Four electrons in a row of four wells, in one dimension

Four electrons (ħ = m = 1) move in the continuum on the whole line, in the potential v(x) = −6 exp(−(x + 4.5)²) − 6 exp(−(x + 1.5)²) − 6 exp(−(x − 1.5)²) − 6 exp(−(x − 4.5)²). They have the softened Coulomb repulsion w(r) = 2/√(r² + 0.0625). E is the lowest singlet, and E′ the lowest triplet.

Bounds, including those on v, orbital energies and Onsager's cost, are rounded outwards (lower ones down, upper ones up). Gaps come from the printed numbers.

Cutting the line at ±8 with Neumann conditions can only lower E, and v ≥ −0.001 outside. With one, two, three or four electrons out there, their repulsion dropped and the rest bounded as below, the energy is at least −12.172 − 0.001 = −12.173, −8.711 − 2 × 0.001 = −8.713, −4.495 − 3 × 0.001 = −4.498 or −4 × 0.001 = −0.004. So a lower bound for |x| < 8 holds on the whole line, up to −12.173.

Inside the cuts, orbitals 1 to 4 have energies of at least −4.495, −4.478, −4.459, −4.448. Dropping w gives E ≥ −2 × 4.495 − 2 × 4.478 = −17.946.

Onsager: w is positive definite, so the four electrons with countercharges 0.6, 0.6, 0.6 and 0.6 at −4.5, −1.5, 1.5 and 4.5 have energy ≥ 0, self-terms included. In place of their repulsion, v gains 0.6w(|x + 4.5|) + 0.6w(|x + 1.5|) + 0.6w(|x − 1.5|) + 0.6w(|x − 4.5|), at a cost of ½(4 + 0.6² + 0.6² + 0.6² + 0.6²)w(0) + 1.08w(3) + 0.72w(6) + 0.36w(9) ≤ 22.798. The new levels inside the cuts give E ≥ −2 × 0.821 − 2 × 0.820 − 22.798 = −26.080, worse than dropping w.

A preliminary trial state gives E ≤ −14.9. Bazley's inequality w ≥ P[P(w + c)⁻¹P]⁻¹P − c holds for any projection P and shift c > 0. If P keeps the orbital products with energy under the cutoff −14.9 + 6c, all others stay at or above −14.9, and a finite matrix gives the bound. Projected singly, the pairs in the orbitals (1,1,2,2), even or odd under exchange, would trade means for harmonic means:
pair | number | ⟨w⟩ | 1/⟨1/(w + 0.2)⟩ − 0.2
(1,1) even | 1 | 1.933 | 0.830
(1,2) odd | 3 | 1.394 − 0.920 ≈ 0.474 | 0.416
(1,2) even | 1 | 1.394 + 0.920 ≈ 2.314 | 1.014
(2,2) even | 1 | 1.504 | 0.564
First order is about −17.946 + 1.933 + 3 × 0.474 + 2.314 + 1.504 ≈ −10.773. The cutoff −13.7 keeps 121 singlets and gives −14.910. The best trial state's main configurations in the first eight orbitals have these uncertified weights.
orbitals | energy | in that matrix's lowest state | in the best trial state
(1,2,3,4) | −4.495 − 4.478 − 4.459 − 4.448 = −17.880 | 0.2215 | 0.2384
(1,1,2,2) | −2 × 4.495 − 2 × 4.478 = −17.946 | 0.1873 | 0.1936
(3,3,4,4) | −2 × 4.459 − 2 × 4.448 = −17.814 | 0.1654 | 0.1749
(1,1,3,3) | −2 × 4.495 − 2 × 4.459 = −17.908 | 0.1647 | 0.1308
(2,2,4,4) | −2 × 4.478 − 2 × 4.448 = −17.852 | 0.1559 | 0.1250
(1,2,2,3) | −4.495 − 2 × 4.478 − 4.459 = −17.910 | 0.0346 | 0.0520
(1,3,4,4) | −4.495 − 4.459 − 2 × 4.448 = −17.850 | 0.0328 | 0.0498
all others | – | 0.0378 | 0.0355

Rayleigh–Ritz with walls at ±8 gives upper bounds, and gaps are relative to w's effect, 3.04.
c | cutoff | Neumann states | lower | upper | gap | time
0.2 | −13.7 | 121 | −14.9096 | −14.9034 | 0.20% | 60 ms
0.5 | −11.9 | 374 | −14.90587 | −14.90529 | 0.019% | 0.15 s
1 | −8.9 | 1176 | −14.905482 | −14.905438 | 0.0014% | 1.4 s
So −14.905482 ≤ E ≤ −14.905438. The trial state has ⟨Σw⟩ ≈ 2.95 and largest natural occupations 1.028, 1.016, 0.984, 0.972, with 1.00, 1.00, 1.00 and 1.00 electrons nearest to x = −4.5, −1.5, 1.5 and 4.5.

The same method encloses the other states.
state | bound without w (inside the cuts) | main orbitals and weight | lower | upper | minus E
lowest triplet | −17.927 | (1,1,2,3), 29% | −14.905390 | −14.905333 | [0.000048, 0.000149]
lowest quintet | −17.880 | (1,2,3,4), 99% | −14.905101 | −14.905061 | [0.000337, 0.000421]
The ratio of the quintet's excitation energy to the triplet's lies in [2.2, 8.8].

Other repulsions give:
w | E | E′ − E (≥ 0 by Lieb–Mattis)
0.2/√(r² + 0.0625) | [−17.58444, −17.58422] | [0.00139, 0.00178]
0.5/√(r² + 0.0625) | [−17.13320, −17.13304] | [0.00050, 0.00080]
1/√(r² + 0.0625) | [−16.38770, −16.38733] | [0, 0.00067]
3/√(r² + 0.0625) | [−13.43331, −13.43307] | [0, 0.00049]